Moment hierarchy for the spin-1/2 Heisenberg model on a modulated simple cubic lattice, J = (0.2, −1, 1)

Spins 1/2 sit on an infinite simple cubic lattice with a periodic pattern of couplings. Its 3D cell has four sites (A1, A2, B1, B2), and B2(1,−1,−1) is B2 shifted by (1,−1,−1) cells. Each cell's twelve bonds form three symmetry classes:
class 1, J₁ = 0.2: A1–B1, A1–B2(1,−1,−1), A2–B1, A2–B2 (making chains)
class 2, J₂ = −1: A1–B1(1,0,0), A1–B2(0,−1,−1), A2–B1(1,0,0), A2–B2(−1,0,0) (making chains)
class 3, J₃ = 1: A1–B1(1,−1,0), A1–B2(0,0,−1), A2–B1(0,1,0), A2–B2(0,−1,0) (making chains)
H = Σ J Sᵢ·Sⱼ counts each bond once, with ħ = 1. Bound the ground-state energy per site, e.

Bounds and proved ranges are rounded outwards (lower ends down, upper ends up), and a tiny safety margin can shift even round values. Gaps and percentages come from the printed numbers.

Let c₁, c₂, c₃ be the means of ⟨S·S⟩ over each class. Then e = 0.2 c₁ − c₂ + c₃. Adding angular momenta shows −c₂ ≥ −1/4 on a bond, 2c₃ ≥ −1 on a two-arm star (A1, B2(0,0,−1), B1(1,−1,0)) and c₁ + 2c₃ ≥ −5/4 on a three-arm star (A1, B1, B2(0,0,−1), B1(1,−1,0)). Multiplying by 1, 0.3 and 0.2 and summing gives e ≥ −0.8000.

Any state bounds e from above. These repeat a unit along the given cell vectors, perhaps with commuting or disjoint gates on top, so that interval arithmetic can evaluate them on the infinite lattice.
optimized unit | repeated by | e ≤
eight unentangled spins | (1,0,0) (1,−2,0) (0,1,−1) | −0.45 + 10⁻⁶
eight spins with 24 commuting gates exp(−iθSᶻSᶻ), one a bond, in local axes | (1,0,0) (1,−2,0) (0,1,−1) | −0.5374
one 16-site cluster | (2,0,0) (2,−2,0) (0,1,−1) | −0.5336
one 16-site cluster joined by one 4-site and two 3-site gates | (2,0,0) (1,−1,1) (1,−2,0) | −0.5460

The matrix ⟨P†Q⟩ over any list of operators is positive semidefinite in every state. A ground state averaged over symmetries keeps its energy, so entries can be equated under translations and 4 point operations, and many vanish or coincide by spin symmetries and time reversal. Optimizing over the remaining entries, or moments, is a semidefinite program, whose dual certificate is verified in interval arithmetic. Lists are centred on A1 and B1, with 1 included, and reach is the sum of an operator's sites' distances from the centre, in bonds. For example, with A1, B1, B1(1,0,0) as sites 0 to 2, the matrix's real part, summed over components, includes
P \ Q | S₀ | S₁ | S₂ | iS₀×S₁ | iS₀×S₂
S₀ | 3/4 | c₁ | c₂ | −c₁ | −c₂
S₁ | c₁ | 3/4 | ⟨S₁·S₂⟩ | c₁ | 0
S₂ | c₂ | ⟨S₁·S₂⟩ | 3/4 | 0 | c₂
iS₀×S₁ | −c₁ | c₁ | 0 | 3/8 − (1/2)c₁ | (1/2)⟨S₁·S₂⟩
iS₀×S₂ | −c₂ | 0 | c₂ | (1/2)⟨S₁·S₂⟩ | 3/8 − (1/2)c₂

rung | operators added (how many at each centre) | moments | e ≥ | relative gap to −0.5460 | uncertified c₁, c₂, c₃ | seconds
1 | Sᵢ to reach 1 (7+7) | 18 | −1.3501 | 147% | 0.75, 0.75, −0.75 | <0.1
2 | Sᵢ to reach 2 (25+25) | 89 | −1.3501 | 147% | 0.75, 0.75, −0.75 | <0.1
3 | Sᵢ·Sⱼ on bonds to reach 1 (6+6) | 89 | −0.7451 | 36% | 0.08, 0.22, −0.54 | <0.1
4 | Sᵢ×Sⱼ on bonds to reach 1 (6+6) | 89 | −0.6266 | 15% | 0.04, 0.21, −0.43 | <0.1
5 | rank-2 SᵢSⱼ on bonds to reach 1 (6+6) | 89 | −0.6266 | 15% | 0.04, 0.21, −0.43 | <0.1
6 | products of spins two steps apart to reach 2 (99+99) | 804 | −0.6119 | 12% | 0.04, 0.19, −0.43 | 0.6
7 | three-spin products to reach 2 (60+60) | 804 | −0.6059 | 11% | 0.04, 0.19, −0.42 | 1
8 | Sᵢ to reach 3 (63+63); Sᵢ·Sⱼ on bonds to reach 3 (36+36); Sᵢ×Sⱼ on bonds to reach 3 (36+36); rank-2 SᵢSⱼ on bonds to reach 3 (36+36) | 3839 | −0.5883 | 7.7% | 0.06, 0.19, −0.41 | 22
Rank 2 is the symmetric traceless part of the tensor product, and pairs two steps apart get all three products. Three-spin products live on connected triples, as Sᵢ(Sⱼ·Sₖ) and Sᵢ·(Sⱼ×Sₖ). The levels of a two-arm star require 2c₃ ≥ −1, but rungs 1, 2 and 3 have −1.50, −1.50 and −1.08. Rung 4 has −0.86.

Starting from rung 7's −0.6059, each group of operators is either dropped or extended by one shell, and the extensions' gains were used to choose rung 8:
operators | e ≥ if dropped | next reach (how many) | moments | e ≥ if extended
Sᵢ | −0.6082 | 3 (63+63) | 2678 | −0.5948
Sᵢ·Sⱼ on bonds | −0.6059 | 3 (36+36) | 1581 | −0.6045
Sᵢ×Sⱼ on bonds | −0.6065 | 3 (36+36) | 2310 | −0.5964
rank-2 SᵢSⱼ on bonds | −0.6059 | 3 (36+36) | 2991 | −0.6059
products of spins two steps apart | −0.6234 | not run | – | –
three-spin products | −0.6119 | 3 (180+180) | 2991 | −0.5936
Dropping products of spins two steps apart costs most, 0.0175 or 29% of that rung's gap. Of the extensions that were run, that of three-spin products gains most, 0.0123 or 21% of that rung's gap. Adding Sᵢ·Sⱼ on bonds gained 0.605 at first, but none of that is lost by dropping them now.

Rung 8 raises the −0.8000 worked out above to −0.5883, with a separate certificate that isn't printed. So −0.5883 ≤ e ≤ −0.5460, which is 0.0960 to 0.1383 below the unentangled state's −0.45. Diagonalizing 16 sites with periods (2,0,0) (1,−2,0) (0,1,−1) gives an uncertified −0.5979, which the lower bound rules out for the infinite lattice. Minimizing and maximizing a mean under rung 7 and e ≤ −0.5460 bounds it too.
symmetry-averaged mean | rung 8, uncertified | best trial state | proved range
c₁ | 0.063 | 0.180 | −0.263 to 0.242
c₂ | 0.186 | 0.188 | 0.060 to 0.247
c₃ | −0.414 | −0.394 | −0.479 to −0.281
S·S on A1–A2 (2 steps) | 0.157 | not run | ≥ −0.274
S·S on A1–A1(1,0,0) (2 steps) | 0.026 | not run | ≥ −0.375
S·S on A1–B1(0,1,0) (3 steps) | −0.135 | not run | ≥ −0.487
S·S on A1–B1(0,−1,0) (3 steps) | 0.017 | not run | not run
S·S on A1–A1(0,0,1) (4 steps) | −0.161 | not run | not run

At other values of the spin S, rung 7 and a state with commuting gates, its repeating unit and angles chosen afresh for each row, give these bounds, beside the rung's uncertified means, all divided by S²:
S | e/S² ≥ | e/S² ≤ | relative gap | c₁ | c₂ | c₃ | S·S on A1–A2
1 | −2.0741 | −1.9544 | 6.1% | 0.46 | 0.88 | −1.28 | 0.85
3/2 | −1.9708 | −1.8992 | 3.8% | 0.62 | 0.93 | −1.17 | 0.90
2 | −1.9236 | −1.8731 | 2.7% | 0.71 | 0.95 | −1.12 | 0.93
5/2 | −1.8966 | −1.8578 | 2.1% | 0.76 | 0.96 | −1.09 | 0.95
3 | −1.8792 | −1.8478 | 1.7% | 0.80 | 0.97 | −1.07 | 0.96